Torsional levels of peracetic acid

Let φ be the C–O–O–H dihedral angle of peracetic acid (SMILES CC(=O)OO), with the dihedral O–C–O–O near 0°. In cm⁻¹, on 2π-periodic functions,

H = −F d²/dφ² + V, F = 19.1, V = 1255 − 785 cos φ − 321 cos 2φ − 98 cos 3φ − 42 cos 4φ − 9 cos 5φ.

V was fitted to MP2/def2-TZVP energies along a relaxed scan (rms error 2 cm⁻¹), and F to the inverse reduced moment of inertia; the rounded numbers define H. Let E₀ < E₁ < … be the levels whose states are even in φ. Bound the ground level E₀ and the spacings above it, and find what they prove about the shape of peracetic acid. All claims are about this model, not about experiment.

Bounds, including derived ones, the tabulated min U and any figure marked "at least", are rounded outwards (lower ones down, upper ones up). Percentages come from the printed numbers.

Between 0° and 180°, V peaks at 153° (1787.7). The well at 0° has V = 0.00 and V″ = 3848.0, so its harmonic quantum is √(2·19.1·3848.0) = 383.40 and its harmonic ground level 191.70. The well at 180° has V = 1784.00 and V″ = 64.000, so its harmonic quantum is √(2·19.1·64.000) = 49.44 and its harmonic ground level 1808.72.

For any S(φ), Barta's inequality with exp S gives E₀ ≥ min U, where U = V − 19.1(S″ + S′²). A cosine series S makes U a polynomial in cos φ, whose minimum is checked by Sturm's theorem.

S = 8.37 cos φ gives U ≈ 586.0 − 625.1 cos φ + 348.0 cos 2φ − 98.0 cos 3φ − 42.0 cos 4φ − 9.0 cos 5φ, with the minima 159.9 at 0° and 159.7 at 78°.

S = 6.3479 cos φ + 0.79736 cos 2φ gives a U with the minima 182.163 at 0° and 182.164 at 23°.

S = 8.69463 cos φ − 0.145061 cos 2φ + 0.158984 cos 3φ gives a U with the minima 182.31304 at 10° and 182.31320 at 31°.

cosines in S | best min U found | distance to the upper bound 182.316017, relative to the zero-point energy 182 | time
1 | 159.6 | 12% | 90 ms
2 | 182.16 | 0.086% | 100 ms
3 | 182.3130 | 0.0017% | 200 ms
4 | 182.31582 | 0.00011% | 300 ms

Excited levels need another argument. Keep cos mφ for m ≤ M. Within the omitted waves H ≥ 19.1m², and only the first 5 of them couple back, so a finite matrix bounds every level from below. That floor passes E₁ only from m ≈ √(831.4/19.1) = 6.6. The upper ends are Ritz values, and the results after this table use M = 24. Rows that would repeat the one above are left out.

M | E₀ | E₁ | time
8 | [182.11, 182.60] | [819, 840] | 9 ms
12 | [182.31591, 182.31635] | [831.359, 831.389] | 10 ms
16 | [182.316016, 182.316017] | [831.368012, 831.368023] | 10 ms
20 | [182.316016, 182.316017] | [831.368014, 831.368015] | 20 ms

In this table Barta's bound with 4 cosines is passed at M = 12. The lowest harmonic level, 191.70, is too high by at least 9.3.

With E₁ in [831.368014, 831.368015], the spacing E₁ − E₀ is 649.05 to 649.06. The same truncation works in the other sector, where the bounds are subtracted before rounding. Among sin mφ, the lowest level is 344.85 to 344.86 above E₀. E₀ is about 1605.4 below the lowest peak, at 153°.

Which levels belong to the well at 180°? A Ritz vector's residual, over the certified distance to the neighbouring levels, bounds the error in any probability (Davis–Kahan), here by 3×10⁻⁶. The weights from 153° to 180°, with its symmetric images, are:

level | energy | weight
E₀ | [182.316016, 182.316017] | ≤ 0.001
E₁ | [831.368014, 831.368015] | ≤ 0.001
E₂ | [1310.9538, 1310.9539] | ≤ 0.001
E₃ | [1627.7680, 1627.7681] | [0.001, 0.002]
E₄ | [1790.6295, 1790.6296] | [0.363, 0.364]
E₅ | [1873.0750, 1873.0751] | [0.382, 0.383]

So although V has a minimum at 180°, none of E₀ to E₅ has half of its weight there.

Gaps and ratios use the printed bounds unless stated. Intermediate decimals and uncertified values are each rounded from full precision.